Freezing one spin at a time: a lower bound for an acyclic C₁₄H₁₆ dication in the Hubbard model

The neutral parent is C₁₄H₁₆, with the SMILES [CH2]C(=C)C=CC=CC(C=C)=CC([CH2])=C. Its 14 carbons, numbered in that order, have one π orbital each, and the 13 bonds are 1–2–3, 4–5–…–10, 11–12–13, 2–4, 8–11 and 12–14. The Hamiltonian is H = −t Σ hᵢⱼ + U Σ nᵢ↑nᵢ↓, where hᵢⱼ = Σσ (c†ᵢσ cⱼσ + h.c.) hops along a bond. Here t = 1 and U = 1, so energies are in units of t.

We bound E₀, the lowest energy of this finite lattice model with 12 π electrons, from below using only 14×14 matrices.

Bounds are rounded outwards (lower ones down, upper ones up), unless marked “about”. Gaps and percentages come from the printed numbers.

The Hückel levels are ±2.118, ±1.907, ±1.597, ±1.296, ±0.734, ±0.326 and 0 (twice), so 12 free electrons close a shell below a gap of 0.326. Minimizing the one-body part and the interaction separately gives about −15.96. From above, the best determinant found, which breaks spin symmetry with |n↑ − n↓| up to 0.20, gives −13.230 and a matrix-product state of bond dimension 200 gives E₀ ≤ −13.498, a correlation energy of 0.268.

Every multiplet has a state with six electrons of each spin. Write H = H↑ + H↓, where H↑ has the up spins' one-body terms and half of the interaction. The down electrons don't move in H↑ (a Falicov–Kimball model), so its minimum is found by freezing them on six atoms, raising those by 0.5, and filling the lowest six levels. H↓ has the same minimum. There are 3,003 patterns, in 1,629 symmetry classes, and all were bounded in interval arithmetic in 0.1 s. These are the lowest eight and the highest two. A bond is cut if just one of its ends holds a frozen electron.

frozen on | equivalent patterns | bonds cut | moving electrons there | energy ≥
{1, 3, 7, 11, 13, 14} | 1 | 8 | 1.51 | −7.1053
{1, 3, 9, 11, 13, 14} | 1 | 8 | 1.51 | −7.1049
{1, 3, 4, 11, 13, 14} | 1 | 8 | 1.53 | −7.0986
{1, 3, 4, 10, 13, 14} | 1 | 7 | 1.53 | −7.0983
{1, 3, 4, 6, 13, 14} | 1 | 8 | 1.53 | −7.0982
{1, 3, 4, 9, 13, 14} | 1 | 8 | 1.54 | −7.0948
{1, 3, 5, 11, 13, 14} | 1 | 8 | 1.56 | −7.0913
{1, 3, 6, 10, 13, 14} | 1 | 7 | 1.58 | −7.0854
{6, 7, 8, 9, 10, 11} | 1 | 2 | 2.85 | −6.5131
{4, 5, 8, 9, 10, 11} | 1 | 4 | 2.86 | −6.5130

With {1, 3, 7, 11, 13, 14} frozen, the filled levels are −1.970, −1.806, −1.410, −1.209, −0.598 and −0.111, and the next is 0.500. Before rounding, the filled levels add up to the table's first energy, so E₀ ≥ 2×(−7.1053) = −14.2106. That closes 71% of the distance from −15.96 to the upper bound and leaves 266% of the correlation energy.

Nothing yet makes the frozen and the moving electrons share one density, as the two spins do at Sᶻ = 0 in any multiplet. Adding Σ wᵢ(nᵢ↑ − nᵢ↓) to H↑ and subtracting it from H↓ leaves H unchanged, and keeps the halves mirror images. A moving electron now pays wᵢ and a frozen one −wᵢ. The table gives mean densities per spin and atom for the pattern above, each rounded on its own, and tuned values of w, with w₁ = 0.

equivalent atoms | frozen | moving | trial state | w
1, 3 | 1 | 0.21 | 0.28 | 0
2 | 0 | 0.57 | 0.46 | 0.13
4 | 0 | 0.57 | 0.50 | 0.11
5 | 0 | 0.51 | 0.48 | 0.11
6 | 0 | 0.61 | 0.49 | 0.11
7 | 1 | 0.38 | 0.49 | 0.11
8 | 0 | 0.59 | 0.49 | 0.12
9 | 0 | 0.49 | 0.50 | 0.12
10 | 0 | 0.56 | 0.49 | 0.11
11 | 1 | 0.33 | 0.50 | 0.11
12 | 0 | 0.58 | 0.46 | 0.13
13, 14 | 1 | 0.18 | 0.28 | 0

lowest patterns now | bonds cut | filled levels' sum ≥ | Σw over the pattern | energy ≥
{4, 6, 8, 10, 11, 13} | 9 | −6.2541 | 0.56 | −6.8141
{1, 4, 6, 8, 10, 12} | 12 | −6.2332 | 0.58 | −6.8132
{1, 4, 6, 8, 10, 13} | 10 | −6.3631 | 0.45 | −6.8131
{1, 4, 8, 10, 12, 13} | 9 | −6.3408 | 0.47 | −6.8108
{2, 5, 7, 9, 11, 13} | 12 | −6.2305 | 0.58 | −6.8105
{1, 2, 7, 9, 11, 13} | 9 | −6.3405 | 0.47 | −6.8105

So E₀ ≥ 2×(−6.8141) = −13.6282, and the gap shrinks by 82%, to 49% of the correlation energy. For other U and electron numbers N the same steps give:

U | N | a lowest pattern at w = 0 | bonds cut | E₀ ≥ | with tuned w | E₀ ≤ (determinant)
−4 | 12 | {2, 4, 6, 8, 10, 12} | 12 | −32.354 | −32.195 | −29.708
0.5 | 12 | {1, 3, 7, 11, 13, 14} | 8 | −15.022 | −14.699 | −14.587
2 | 12 | {1, 3, 9, 11, 13, 14} | 8 | −12.890 | −12.080 | −10.853
4 | 12 | {1, 3, 4, 11, 13, 14} | 8 | −11.127 | −10.137 | −7.669
8 | 12 | {1, 3, 4, 10, 13, 14} | 7 | −9.319 | −8.346 | −5.249
16 | 12 | {1, 3, 4, 10, 13, 14} | 7 | −8.038 | −7.464 | −4.321
1 | 10 | {1, 3, 11, 13, 14} | 6 | −14.367 | −13.620 | −13.355
1 | 14 | {1, 3, 4, 6, 8, 10, 12} | 13 | −13.358 | −13.358 | −12.751